The anatomy of a DQG certificate for sulfur tetrafluoride (SF₄), (6e, 6o)

The model geometry is C2v, with these bond lengths in Å: S–F1, S–F3 1.69; S–F2, S–F4 1.62. Angles: F1–S–F2 89°, F2–S–F4 100°. H is the Coulomb Hamiltonian of 6 electrons in the 6 natural orbitals of a ¹A₁ CASSCF/cc-pVDZ solution, with 23 inner orbitals (10 a₁, 2 a₂, 5 b₁, 6 b₂) kept full. This finite model is defined by its integrals in double precision, and its lower bounds say nothing about the continuum.

Orbitals (C2v labels; main atomic weights):
1 (a₁): σ*(S–F1, S–F3); F1/F3 2p 67%, S 3p 20%
2 (a₁): σ(S–F2, S–F4); F2/F4 2p 67%, S 3p 19%
3 (b₁): σ(S–F2, S–F4); F2/F4 2p 76%, S 3p 19%
4 (a₁): σ*(S–F2, S–F4); S 3p 36%, F2/F4 2p 28%, non-valence 11%
5 (b₁): σ*(S–F2, S–F4); S 3p 51%, F2/F4 2p 21%, non-valence 22%
6 (b₂): σ*(S–F1, S–F3); S 3p 59%, F1/F3 2p 26%

The determinant Φ with occupations |222000⟩ lies at −795.1469 hartree. E is H's lowest singlet eigenvalue, in millihartree (mEh) from there, and −E will be called the correlation energy. Which spin and symmetry blocks of the D, Q and G conditions carry the lower bound, and which squares hold its slack?

Energy bounds are rounded outwards (lower ones down, upper ones up). The gaps and percentages that follow come from the printed numbers, except the channels' shares in Φ and Ψ, which are rounded to add up to 100%.

⟨H⟩ is linear in the one- and two-electron density matrices (the moments), so its minimum under conditions that every state obeys is a lower bound, here certified in interval arithmetic. The minimizing moments are called the optimum. With annihilators a, occupations n = a†a and their total N, ⟨B†B⟩ ≥ 0 for any linear combination B of monomials aa (D), a†a† (Q) or a†a (G). For aaa (T1) or a†aa (T2), the three-electron terms cancel in ⟨B†B + BB†⟩ ≥ 0. T2′ is ⟨B†B + CC†⟩ ≥ 0, where C is of type a†aa and B adds single annihilators to it. The moments are spin-invariant, and obey the sum rules ⟨X(N − 6)⟩ = ⟨XS_z⟩ = 0 for X = 1 or a†a. So the 6 electrons form 6 singlet and 9 triplet pairs, as do the 6 holes. The singlet operators are P(p,q) = (a_p↑a_q↓ + a_q↑a_p↓)/√2, P(p,p) = a_p↑a_p↓ and C(p,q) = (a†_p↑a_q↑ + a†_p↓a_q↓)/√2, and the triplets are represented by R(p,q) = a_p↑a_q↑ and M(p,q) = a†_p↑a_q↓. Each condition thus splits into a singlet and a triplet channel, which are matrices with a row for each operator.

Full CI (56 ¹A₁ functions) gives a state Ψ with the leading weights |222000⟩ 0.957, |211110⟩ 0.015, |022002⟩ 0.0097, |202200⟩ 0.0054, |220200⟩ 0.0049, |220020⟩ 0.0039 and occupations 1.978, 1.968, 1.967, 0.037, 0.028, 0.022. Ψ proves E ≤ −70.0459 and is numerically exact, so a lower bound's gap to that is its own slack. DQG gives E ≥ −70.701 in 0.1 s, a gap of 0.6551 mEh, or 0.94% of the correlation energy.

The multipliers found write H − L = Σ w B†B, with L the bound and w ≥ 0 in mEh, up to the sum rules and the spin average. So in Φ the squares add up to −L = 70.701 mEh. These are the largest, with the leading terms of each normalized B (all such details are uncertified).
block | terms of B that annihilate Φ | its other terms | w | ⟨B†B⟩ in Φ | product
G singlet A₁ | 0.68 C(3,5) + 0.67 C(2,4) − 0.17 C(6,6) + … | −0.13 C(1,1) + 0.10 C(4,2) + 0.09 C(5,3) + 0.08 C(3,3) + 0.05 C(2,2) + … | 975 | 0.018 | 17.6
G triplet A₁ | 0.70 M(3,5) + 0.57 M(2,4) + 0.20 M(1,4) + … | −0.09 M(4,2) − 0.09 M(5,3) − 0.02 M(4,1) | 433 | 0.016 | 6.93
G singlet B₁ | 0.60 C(2,5) + 0.60 C(3,4) − 0.31 C(4,5) + … | 0.08 C(4,3) + 0.06 C(5,2) + … | 696 | 0.0096 | 6.68
Q singlet A₁ | 0.94 P†(1,1) − 0.32 P†(1,2) + … | 0.11 P†(6,6) + … | 571 | 0.011 | 6.28
That is 53% of the sum.

In Ψ they add up to the gap, and the bound would be exact if every B annihilated Ψ. These are the largest there.
block | terms of B that annihilate Φ | its other terms | w | ⟨B†B⟩ in Ψ | product
G triplet B₁ | 0.52 M(4,5) + 0.42 M(5,4) + 0.41 M(3,2) + … | 0.04 M(4,3) + 0.03 M(5,2) | 725 | 0.00011 | 0.0798
G singlet B₁ | 0.50 C(4,5) + 0.45 C(2,3) + 0.40 C(3,4) + … | 0.05 C(4,3) + 0.04 C(5,2) | 1336 | 0.000045 | 0.0601
G singlet B₁ | 0.60 C(2,5) + 0.60 C(3,4) − 0.31 C(4,5) + … | 0.08 C(4,3) + 0.06 C(5,2) + … | 696 | 0.000066 | 0.0459
D singlet A₁ | 0.84 P(4,4) + 0.52 P(5,5) + … | 0.10 P(3,3) + 0.09 P(2,2) + 0.03 P(1,2) + … | 211 | 0.00021 | 0.0443
That is 35% of the sum.

Each channel's share of those two sums, over all its squares before rounding, and the bound without it:
channel | rows | in Φ | in Ψ | E ≥ without it | factor on the gap
D singlet | 21 | 17% | 21% | −72.10 | ×3.14
D triplet | 15 | < 1% | < 1% | −70.701 | ×1.00
Q singlet | 21 | 17% | 15% | −71.164 | ×1.71
Q triplet | 15 | < 1% | < 1% | −70.704 | ×1.00
G singlet | 36 | 44% | 30% | −86.98 | ×25.8
G triplet | 36 | 22% | 34% | −73.83 | ×5.78

Without the G singlet, the optimum violates G, for example on orbitals 2, 3 [σ(S–F2, S–F4)] and 4, 5 [σ*(S–F2, S–F4)]. Take B₁ = a†₅↓a₃↓, B₂ = a†₃↑a₅↑ and B₃ = a†₂↑a₄↑.
rounded mean of | Ψ | optimum
B₁†B₁ = n₃↓(1−n₅↓) = n₃↓ − n₃↓n₅↓ | 0.978 | 0.979
B₂†B₂ = (1−n₃↑)n₅↑ = n₅↑ − n₃↑n₅↑ | 0.008 | 0.020
B₃†B₃ = (1−n₂↑)n₄↑ = n₄↑ − n₂↑n₄↑ | 0.010 | 0.019
B₁†B₂ = a†₃↓a₅↓a†₃↑a₅↑ = a†₃↑a†₃↓a₅↓a₅↑ | −0.063 | −0.140
B₁†B₃ = a†₃↓a₅↓a†₂↑a₄↑ = a†₂↑a†₃↓a₅↓a₄↑ | −0.063 | −0.138
B₂†B₃ = a†₅↑a₃↑a†₂↑a₄↑ = −a†₂↑a†₅↑a₄↑a₃↑ | 0.009 | 0.000
For B = B₁ + 3B₂ + 3B₃, the last column gives ⟨B†B⟩ = 0.979 + 9×0.020 + 9×0.019 − 6×0.140 − 6×0.138 + 18×0.000 = −0.338, against 0.546 in Ψ.

Without the G triplet, the optimum violates G, for example on orbitals 1, 6 [σ*(S–F1, S–F3)]. Take B₁ = a†₆↑a₁↓ and B₂ = a†₁↑a₆↓.
rounded mean of | Ψ | optimum
B₁†B₁ = n₁↓(1−n₆↑) = n₁↓ − n₁↓n₆↑ | 0.988 | 0.986
B₂†B₂ = (1−n₁↑)n₆↓ = n₆↓ − n₁↑n₆↓ | 0.011 | 0.006
B₁†B₂ = a†₁↓a₆↑a†₁↑a₆↓ = −a†₁↑a†₁↓a₆↓a₆↑ | 0.100 | 0.111
In the last column the cross term's size exceeds the Cauchy–Schwarz limit √(0.986×0.006) = 0.077. For B = B₁ − 7B₂, ⟨B†B⟩ = 0.986 + 49×0.006 − 14×0.111 = −0.274, against 0.127 in Ψ.

Without the D singlet, the optimum violates D, for example on orbitals 5 [σ*(S–F2, S–F4)] and 6 [σ*(S–F1, S–F3)]. Take B₁ = a₆↓a₆↑ and B₂ = a₅↓a₅↑.
rounded mean of | Ψ | optimum
B₁†B₁ = n₆↑n₆↓ | 0.011 | 0.012
B₂†B₂ = n₅↑n₅↓ | 0.006 | 0.003
B₁†B₂ = a†₆↑a†₆↓a₅↓a₅↑ | 0.000 | −0.012
In the last column the cross term's size exceeds the Cauchy–Schwarz limit √(0.012×0.003) = 0.006. For B = B₁ + B₂, ⟨B†B⟩ = 0.012 + 0.003 − 2×0.012 = −0.009, against 0.017 in Ψ.

Without the Q singlet, the optimum violates Q, for example on orbitals 1 [σ*(S–F1, S–F3)] and 3 [σ(S–F2, S–F4)]. Take B₁ = a†₁↑a†₁↓ and B₂ = a†₃↑a†₃↓.
rounded mean of | Ψ | optimum
B₁†B₁ = (1−n₁↑)(1−n₁↓) = 1 − n₁↑ − n₁↓ + n₁↑n₁↓ | 0.0101 | 0.0089
B₂†B₂ = (1−n₃↑)(1−n₃↓) = 1 − n₃↑ − n₃↓ + n₃↑n₃↓ | 0.0091 | 0.0060
B₁†B₂ = a₁↓a₁↑a†₃↑a†₃↓ = a†₃↑a†₃↓a₁↓a₁↑ | 0.0008 | −0.0114
In the last column the cross term's size exceeds the Cauchy–Schwarz limit √(0.0089×0.0060) = 0.0073. For B = B₁ + B₂, ⟨B†B⟩ = 0.0089 + 0.0060 − 2×0.0114 = −0.0079, against 0.0208 in Ψ.

Dropping a single symmetry block of G gives these lower bounds, and factors on the gap.
symmetry | rows | singlet | triplet
A₁ | 14 | −86.89 (×25.7) | −71.941 (×2.89)
A₂ | 4 | −70.704 (×1.00) | −70.701 (×1.00)
B₁ | 12 | −73.51 (×5.29) | −71.369 (×2.02)
B₂ | 6 | −70.726 (×1.04) | −70.702 (×1.00)

Adding three-index channels to DQG, one at a time:
added | rows | E ≥ | gap closed | seconds
T1 doublet | 70 | −70.1450 | 85% | 0.2
T1 quartet | 20 | −70.599 | 16% | 0.1
T2′ doublet | 222 | −70.0496 | 99.4% | 0.4
T2′ quartet | 90 | −70.1665 | 82% | 0.2
all four | 402 | −70.0492 | 99.5% | 0.5